An electron in a spherical cavity with a metal wall: local-energy bounds

In effective atomic units, H = −½∇² − 2/(16 − r²) acts in the 3D continuum region r < 4, with ψ = 0 at r = 4. The potential is the attraction to the electron's image in the grounded wall. Bound E, the second level with ℓ = 0, from both sides. Levels are counted within that sector.

Bounds are rounded outwards (lower ones down, upper ones up). Gaps come from the printed numbers.

Put r = 4x and write the radial function as f(x). On 0 < x < 1,
  Hf = [−(x − x³)f″ − (2 − 2x²)f′ − 4x f]/(32x − 32x³).
The boundary condition is f(1) = 0. Any such f with one simple node and a bounded local energy e = Hf/f is the second eigenfunction of H − e, with eigenvalue 0, so E lies between the extremes of e. The node is put at x = 11/21. For e to stay finite, f needs f′(0) = 0, f″(1) = 0 and f″(11/21) = −(42/11)f′(11/21).

The simplest choice is f = 967637 − 8226570x² + 10263340x³ − 1870155x⁴ − 1134252x⁵ = (1 − x)(11 − 21x)(87967 + 255904x − 171359x² − 54012x³). Then e = (516919 + 621137x + 175539x²)/(351868 + 1375484x + 338180x² − 901484x³ − 216048x⁴), which is least near x = 0.51 and greatest at x = 0, so 0.873 ≤ E ≤ 1.470.

Degree 6 allows:
  f = (1 − x)(11 − 21x)(363 + 1056x − 91x² − 1388x³ + 560x⁴) = 3993 − 27170x² + 9820x³ + 48665x⁴ − 47068x⁵ + 11760x⁶,
  f′ = −54340x + 29460x² + 194660x³ − 235340x⁴ + 70560x⁵,
  f″ = −54340 + 58920x + 583980x² − 941360x³ + 352800x⁴,
  (32x − 32x³)·Hf = 147048x − 117840x² − 1027640x³ + 1490600x⁴ + 284720x⁵ − 1223768x⁶ + 446880x⁷,
  e = (1671 + 5193x + 571x² − 2660x³)/(1452 + 5676x + 3860x² − 5916x³ − 3312x⁴ + 2240x⁵).
Expand both polynomials in x^j(1 − x)^(5 − j):
j | numerator | denominator | ratio
0 | 1671 | 1452 | 1.151
1 | 13548 | 12936 | 1.047
2 | 38053 | 41084 | 0.926
3 | 46921 | 54240 | 0.865
4 | 25520 | 26400 | 0.967
5 | 4775 | 4000 | 1.194
The denominators are positive, so f has no other zero and e is a weighted mean of the ratios. Rows 3 and 5 prove 0.865 ≤ E ≤ 1.194. Subdivision sharpens that to 0.931 ≤ E ≤ 1.194, with e least near x = 0.51.

Degree 8 does better:
  f = (1 − x)(11 − 21x)(363 + 1056x + 151x² − 1113x³ − 1157x⁴ + 1641x⁵ − 441x⁶) = 3993 − 24508x² + 5101x³ + 26060x⁴ + 31702x⁵ − 81660x⁶ + 48573x⁷ − 9261x⁸,
  f′ = −49016x + 15303x² + 104240x³ + 158510x⁴ − 489960x⁵ + 340011x⁶ − 74088x⁷,
  f″ = −49016 + 30606x + 312720x² + 634040x³ − 2449800x⁴ + 2040066x⁵ − 518616x⁶,
  (32x − 32x³)·Hf = 131076x − 61212x² − 570216x³ − 910252x⁴ + 3846680x⁵ − 1895836x⁶ − 2436288x⁷ + 2525796x⁸ − 629748x⁹,
  e = (2979 + 10254x + 12771x² − 14483x³ − 11148x⁴ + 7497x⁵)/(2904 + 11352x + 9656x² − 7696x³ − 18160x⁴ + 3872x⁵ + 9600x⁶ − 3528x⁷).
Expand both polynomials in x^j(1 − x)^(7 − j):
j | numerator | denominator | ratio
0 | 2979 | 2904 | 1.0258
1 | 31107 | 31680 | 0.9819
2 | 136854 | 138752 | 0.9863
3 | 307447 | 312504 | 0.9838
4 | 367975 | 376296 | 0.9779
5 | 231234 | 231040 | 1.0008
6 | 69850 | 68800 | 1.0153
7 | 7870 | 8000 | 0.9838
Rows 4 and 0, rounded outwards, prove 0.9778 ≤ E ≤ 1.0259.

The next level in the sector is Δ ≈ 1.52 higher. Polynomials that share a numerical solution's node, near x = 0.5228, are fitted to flatten e about its energy. Checked exactly, they give:
degree | lower | upper | gap/Δ | seconds
7 | 0.974 | 1.007 | 0.022 | 0.01
9 | 0.9918 | 0.9931 | 8.6e-4 | 0.02
11 | 0.992497 | 0.992518 | 1.4e-5 | 0.03
13 | 0.99250768 | 0.99250795 | 1.8e-7 | 0.04

At E ≈ 0.9925 the eigenfunction's series begins 1 − 5.96x² + 10.5x⁴, and f/3993 begins 1 − 6.14x² + 1.28x³ + 6.53x⁴ + 7.94x⁵. The printed f of degree 8 has ⟨r⟩ ≈ 1.985, against 1.989 for the eigenfunction (both uncertified). Its bounds are 0.032 Δ apart, while its mean energy is only 7.1e-6 Δ below E (from unrounded values). With the node held at 11/21, the fit of degree 13 gives only 0.986 ≤ E ≤ 1.000, a gap of 0.0092 Δ.

Local-energy bounds on the lowest level at four values of ℓ:
ℓ | lower | upper
0 | 0.1069 | 0.1070
1 | 0.3936 | 0.3937
2 | 0.7696 | 0.7697
3 | 1.2293 | 1.2294
So E lies above the lowest levels of ℓ = 0, 1 and 2, and below every level of ℓ = 3.